Combining N-representability conditions on a budget: 6 electrons in 7 orbitals of the molecule [Be]=[NH] with its Be–N bond stretched to 2.65 Å

The molecule BeHN (SMILES [Be]=[NH]), with its Be–N bond stretched from 1.38 to 2.65 Å. It lies along z. We keep 6 electrons in 7 atom-centred combinations of RHF/cc-pVDZ orbitals, and freeze the other 6. They are 1 = p(N), 2 = p′(N), 3 = s(Be), 4 = p(N→Be), 5 = px(Be), 6 = py(Be), 7 = pz(Be).

H = Σ h_pq E_pq + ½ Σ (pq|rs)(E_pq E_rs − δ_qr E_ps), where E_pq = a_p†a_q + b_p†b_q, and a and b annihilate up and down electrons. Our bounds are for this finite model, defined by these rounded integrals, with h_pq = h_qp, (pq|rs) = (qp|rs) = (rs|pq) and all others zero. All energies are in millihartree.
h11 = −2580, h22 = −2580, h33 = −1465, h44 = −2835, h55 = −1241, h66 = −1241, h77 = −1282, h15 = −7, h26 = −7, h34 = −55, h37 = 170, h47 = 87
(11|11) = 639, (11|22) = 575, (11|33) = 218, (11|44) = 633, (11|55) = 184, (11|66) = 183, (11|77) = 195, (22|22) = 639, (22|33) = 218, (22|44) = 633, (22|55) = 183, (22|66) = 184, (22|77) = 195, (33|33) = 340, (33|44) = 246, (33|55) = 335, (33|66) = 335, (33|77) = 337, (44|44) = 818, (44|55) = 204, (44|66) = 204, (44|77) = 223, (55|55) = 363, (55|66) = 325, (55|77) = 330, (66|66) = 363, (66|77) = 330, (77|77) = 378
(12|12) = 32, (13|13) = 2, (14|14) = 41, (15|15) = 1, (17|17) = 1, (23|23) = 2, (24|24) = 41, (26|26) = 1, (27|27) = 1, (34|34) = 5, (35|35) = 69, (36|36) = 69, (37|37) = 68, (47|47) = 4, (56|56) = 19, (57|57) = 20, (67|67) = 20
(11|15) = −4, (11|26) = −4, (11|34) = −23, (11|37) = −47, (11|47) = −1, (22|15) = −4, (22|26) = −4, (22|34) = −23, (22|37) = −47, (22|47) = −1, (33|15) = −5, (33|26) = −5, (33|34) = −3, (33|37) = −18, (33|47) = 3, (44|15) = −4, (44|26) = −4, (44|34) = −34, (44|37) = −61, (44|47) = 2, (55|15) = −7, (55|26) = −6, (55|34) = −4, (55|37) = −1, (55|47) = 5, (66|15) = −6, (66|26) = −7, (66|34) = −4, (66|37) = −1, (66|47) = 5, (77|15) = −6, (77|26) = −6, (77|37) = 14, (77|47) = 7
(12|56) = 1, (13|57) = −2, (14|35) = 5, (14|57) = −3, (15|26) = 1, (15|34) = 1, (15|37) = −4, (15|47) = −1, (16|56) = −1, (17|35) = −4, (23|67) = −2, (24|36) = 5, (24|67) = −3, (25|56) = −1, (26|34) = 1, (26|37) = −4, (26|47) = −1, (27|36) = −4, (34|37) = 1, (34|47) = −3, (35|45) = −2, (35|57) = 4, (36|46) = −2, (36|67) = 4, (37|47) = 7

What is the best lower bound on the energy E of the lowest singlet that we can find, if the conditions that we add to P, Q and G may cost 2000 in all? The variational 2-RDM (two-electron reduced density matrix) lower bound, or bootstrap, is a semidefinite program. Its unknowns are the one- and two-body moments (expectation values), and it minimizes ⟨H⟩ under conditions that the true state meets. The moments that it finds, the minimizer, need not be those of any state. They can be taken real, and averaged over spin rotations and the changes of orbitals' signs that leave H unchanged. We start with the sum rules ⟨N⟩ = 6, ⟨E_pq N⟩ = 6⟨E_pq⟩ and ⟨S²⟩ = 0, and with ⟨O†O⟩ ≥ 0 for every O that removes two electrons (the P condition), adds two (Q) or moves one (G).

For orbital 1, say, α1 = a1†a1, β1 = b1†b1, α1′ = 1 − α1, n1 = E11, q1 = n1 − 1, and s1 projects on single occupation. A configuration lists the number of electrons in each orbital. The upper bound comes from a truncated configuration-interaction (CI) trial state, here CISD (up to two electrons moved from 2111001), at −8001.971. Its main configurations, with their weights rounded down, are 2111001 47.2%, 2121000 11.7%, 2102001 11.1%, 2112000 9.4%, 2120001 5.7%, 1112100 4.0%. We build several such states with the help of full CI, which is affordable here, and pick one with a small error. Full CI also guides the search, by showing how much is left to gain. Numbers are computed in floating point unless they are called proved. Proved bounds are rounded outwards. Unproved energies and gains can be off by 1 in their last digit, as we round them so that they add up. Working uses the printed numbers, an expectation value given without working uses the unrounded moments, and a 0 may be a small number rounded.

P, Q and G give −8017.434, which leaves a gap of 15.463. We show a few of the moments, rounded, in units of 10⁻³. We mostly pick ones that differ a lot from the trial state's, or that a test below depends on.
moment | meaning | trial state | minimizer
q1 | excess electrons in p(N) | 898 | 395
q2 | excess electrons in p′(N) | −10 | 395
s1 | p(N) singly occupied | 101 | 577
s2 | p′(N) singly occupied | 990 | 577
s3 | s(Be) singly occupied | 654 | 680
E62 | an electron from p′(N) to py(Be) | 91 | 314
E43E73 | electrons from s(Be) to p(N→Be) and from s(Be) to pz(Be) | 97 | 123
Against the trial state, the minimizer changes the terms of H that move no electrons by −13.87. Among the others, it saves most on moving an electron from p′(N) to py(Be) (−13.07).

Erdahl's T1 condition is ⟨O†O + OO†⟩ ≥ 0 for any sum O of products of three annihilators. The three-body terms cancel. T2 is like T1, but for products of a creator followed by two annihilators. The negative eigenvalues of the whole T1 matrix, over spin orbitals, add up to −356 in those units, with most weight on products of the orbitals 334 (9%), 127 (9%), 345 (9%) and 346 (9%). Those of T2 add up to −1066, led by 4†34 (5%), 3†34 (4%), 3†47 (3%) and 1†34 (3%).

To find the numbered tests, we scan thousands of simple inequalities at the minimizer, and pick a few that it breaks, favouring short ones with a large estimated gain.

(1) This tests the amplitude for moving an electron from s(Be) to pz(Be) with the T1 operators u = a3b3a4, v = a4b4a7 and w = a3b4a7, writing (u,v) for ⟨u†v + vu†⟩.
(u,u) = ⟨α3β3α4 + α3′β3′α4′⟩ = ⟨1 − α3 − β3 − α4 + α3β3 + α3α4 + β3α4⟩ = 1000 − 503 − 503 − 619 + 163 + 149 + 373 = 60
(v,v) = ⟨α4β4α7 + α4′β4′α7′⟩ = ⟨1 − α4 − β4 − α7 + α4β4 + α4α7 + β4α7⟩ = 1000 − 619 − 619 − 339 + 300 + 131 + 239 = 93
(w,w) = ⟨α3β4α7 + α3′β4′α7′⟩ = ⟨1 − α3 − β4 − α7 + α3β4 + α3α7 + β4α7⟩ = 1000 − 503 − 619 − 339 + 373 + 178 + 239 = 329
(u,v) = ⟨−a7†b4†b3a3⟩ = −62
(u,w) = ⟨a7†b4†b3a4⟩ = −125
(v,w) = ⟨−a4†a3 + a4†a3β4 + a4†a3α7⟩ = −345 + 239 + 144 = 38
For O = 6u + 3v + 2w, (O,O) = 36(60) + 9(93) + 4(329) + 36(−62) + 24(−125) + 12(38) = −463, which is impossible. The trial state gives 248.

(2) X = q1 + q2, the electrons in p(N) and p′(N) less 2, takes integer values, so X² ≥ X.
⟨X⟩ = ⟨q1 + q2⟩ = 395 + 395 = 790
⟨X²⟩ = ⟨2 − s1 − s2 + 2 q1q2⟩ = 2000 − 577 − 577 + 2(−46) = 754
⟨½X(X − 1)⟩ = ½(754) − ½(790) = −18, which is impossible. The trial state gives 0.5.

(3) This tests the amplitude for moving an electron from s(Be) to pz(Be) with the T1 operators u = a3b3a4, v = a3a4b7 and w = a4b4a7.
(u,u) = ⟨α3β3α4 + α3′β3′α4′⟩ = ⟨1 − α3 − β3 − α4 + α3β3 + α3α4 + β3α4⟩ = 1000 − 503 − 503 − 619 + 163 + 149 + 373 = 60
(v,v) = ⟨α3α4β7 + α3′α4′β7′⟩ = ⟨1 − α3 − α4 − β7 + α3α4 + α3β7 + α4β7⟩ = 1000 − 503 − 619 − 339 + 149 + 112 + 239 = 39
(w,w) = ⟨α4β4α7 + α4′β4′α7′⟩ = ⟨1 − α4 − β4 − α7 + α4β4 + α4α7 + β4α7⟩ = 1000 − 619 − 619 − 339 + 300 + 131 + 239 = 93
(u,v) = ⟨b7†b3 − b7†b3α3 − b7†b3α4⟩ = 73 − 13 − 14 = 46
(u,w) = ⟨−a7†b4†b3a3⟩ = −62
(v,w) = ⟨a7†b4†b7a3⟩ = −14
For O = 2u − 2v + w, (O,O) = 4(60) + 4(39) + 93 − 8(46) + 4(−62) − 4(−14) = −71, which is impossible. The trial state gives 42.

Braces limit O to some orbitals. Three sets in braces give the orbitals for each of O's three factors. Doublet or quartet limits O to that spin. We can ask that a few orbitals have a positive reduced density matrix, with only the electron numbers and spins that the other orbitals can complete. Its higher moments are new unknowns, shared with any other condition on those orbitals.
A condition's cost is its number of Lagrange multipliers: one for an equation or inequality, and r(r + 1)/2 for each spin block with r rows, which makes 3724 for P, Q and G. Its least eigenvalue is that of its matrix at the current minimizer, in the moments' units, with a row for each distinct product of operators. Its gain is the rise in the bound when we add it and solve again. A density matrix has a row for each allowed state. Higher moments are chosen to make the least eigenvalue as large as possible, even where kept conditions share them.
These are the candidates, each tried on its own. Some come from the tests. The others are of types drawn at random, with any orbitals picked from many choices for a large estimated gain, at this minimizer or at the one with another candidate added.
condition | cost | least eigenvalue | gain
(a) density matrix of {1,2} | 15 | −2.3 | 0.401
(b) density matrix of {3,4,7} | 105 | −1.8 | 2.571
(c) density matrix of {1,2,3} | 105 | −0.82 | 0.626
(d) quartet T2 on {3,4,6,7} | 300 | −9.9 | 0.994
(e) density matrices of {1,2,3}, {1,2,4} and {1,2,5} | 315 | −0.82 | 1.025
(f) density matrices of {1,2,3}, {1,2,4}, {1,2,5} and {1,2,6} | 420 | −0.82 | 1.060
(g) T1 on {1,5}{2,6}{2,3,4,7} | 570 | −11 | 1.304
(h) doublet T1 on {1,3,4}{1,2,3,4}{2,3,4,5,7} | 1275 | −17 | 0.891

Do the gains add? We try some pairs.
conditions | cost | sum of their gains | gain together
(a) and (b) | 120 | 2.972 | 2.917
(a) and (h) | 1290 | 1.292 | 1.336
(b) and (e) | 420 | 3.596 | 3.572
(b) and (g) | 675 | 3.875 | 3.471
(b) and (h) | 1380 | 3.462 | 2.969
(c) and (d) | 405 | 1.620 | 1.705
(c) and (g) | 675 | 1.930 | 1.694
(c) and (h) | 1380 | 1.517 | 1.437
(d) and (e) | 615 | 2.019 | 2.049
(e) and (f) | 735 | 2.085 | 1.060
(e) and (g) | 885 | 2.329 | 2.090
(f) and (h) | 1695 | 1.951 | 2.043
Of these pairs, (e) and (f) overlap most, by 1.025. (f) and (h) help each other most, by 0.092.

These are all the combinations that fit the budget and leave no room for another candidate.
conditions | cost | sum of their gains | gain together
(a), (b), (c), (d), (e), (f) and (g) | 1830 | 7.981 | 4.147
(a), (b), (c), (d) and (h) | 1800 | 5.483 | 3.368
(a), (b), (c), (e) and (h) | 1815 | 5.514 | 3.757
(a), (b), (c), (f) and (h) | 1920 | 5.549 | 3.785
(a), (b), (g) and (h) | 1965 | 5.167 | 3.878
(a), (c), (g) and (h) | 1965 | 3.222 | 2.144
(a), (d), (e) and (h) | 1905 | 3.311 | 2.546
(b), (d), (e) and (h) | 1995 | 5.481 | 3.768
(c), (d), (e) and (h) | 1995 | 3.536 | 2.546
(d), (f) and (h) | 1995 | 2.945 | 2.611
We keep (a), (b), (c), (d), (e), (f) and (g). Adding up the separate gains would have made the same choice.

The gap is now 11.316. What is still wrong with the minimizer? The unit is now 10⁻⁴.
moment | meaning | trial state | minimizer
q1 | excess electrons in p(N) | 8981 | 4372
q2 | excess electrons in p′(N) | −104 | 4056
s2 | p′(N) singly occupied | 9895 | 5717
E62 | an electron from p′(N) to py(Be) | 910 | 3238
E63² | a pair from s(Be) to py(Be) | −422 | −702
Against the trial state, the minimizer changes the terms of H that move no electrons by −8.53. Among the others, it saves most on moving an electron from p′(N) to py(Be) (−13.59).

The negative eigenvalues of T1 add up to −1310, led by 125 (15%), 334 (10%), 347 (8%) and 126 (7%). Those of T2 add up to −5357, led by 5†15 (3%), 3†34 (3%), 4†34 (3%) and 6†26 (2%).

(4) This tests the amplitude for moving an electron from p′(N) to py(Be) with the T1 operators u = a1a2a5, v = a1a5a6 and w = a2a3a4.
(u,u) = ⟨α1α2α5 + α1′α2′α5′⟩ = ⟨1 − α1 − α2 − α5 + α1α2 + α1α5 + α2α5⟩ = 197
(v,v) = ⟨α1α5α6 + α1′α5′α6′⟩ = ⟨1 − α1 − α5 − α6 + α1α5 + α1α6 + α5α6⟩ = 1877
(w,w) = ⟨α2α3α4 + α2′α3′α4′⟩ = ⟨1 − α2 − α3 − α4 + α2α3 + α2α4 + α3α4⟩ = 597
(u,v) = ⟨a6†a2 − a6†a2α1 − a6†a2α5⟩ = 649
(u,w) = ⟨−a1†a5†a4a3⟩ = −87
(v,w) = 0
For O = 9u − 3v + w, (O,O) = 81(197) + 9(1877) + 597 − 54(649) + 18(−87) − 6(0) = −3165, which is impossible. The trial state gives 1386.

T2′ extends T2 by letting each of its two squares add its own single annihilators, on any of the same orbitals, to O.
Leaving out each addition in turn would lose 0.000, 1.315, 0.000, 0.047, 0.000, 0.031 and 0.521. So the density matrices of {1,2,3}, {1,2,4} and {1,2,5}, for one, could now be dropped. For comparison, P, Q and G would leave 11.896 with all of T1 at a cost of 6958, or 3.192 with all of T2′ at a cost of 74781.

For the conditions that we kept, the Lagrange multipliers write H as a constant plus terms with nonnegative expectation values (a sum-of-squares certificate, too long to print). Rounding them and the trial state, checking in exact arithmetic and rounding the result outwards proves −8013.288 ≤ E ≤ −8001.971.
Evaluating the certificate in the trial state shows where the remaining gap is, rounded so as to add up: 2.476 in P, 0.367 in Q, 4.761 in G, 1.053 in the density matrix of {3,4,7}, 0.169 in quartet T2 on {3,4,6,7}, 0.277 in the density matrices of {1,2,3}, {1,2,4} and {1,2,5}, 0.328 in the density matrices of {1,2,3}, {1,2,4}, {1,2,5} and {1,2,6} and 1.885 in T1 on {1,5}{2,6}{2,3,4,7}. The other conditions have under 0.001 each. Full CI gives −8002.666, so 0.695 of the gap is the trial state's own error.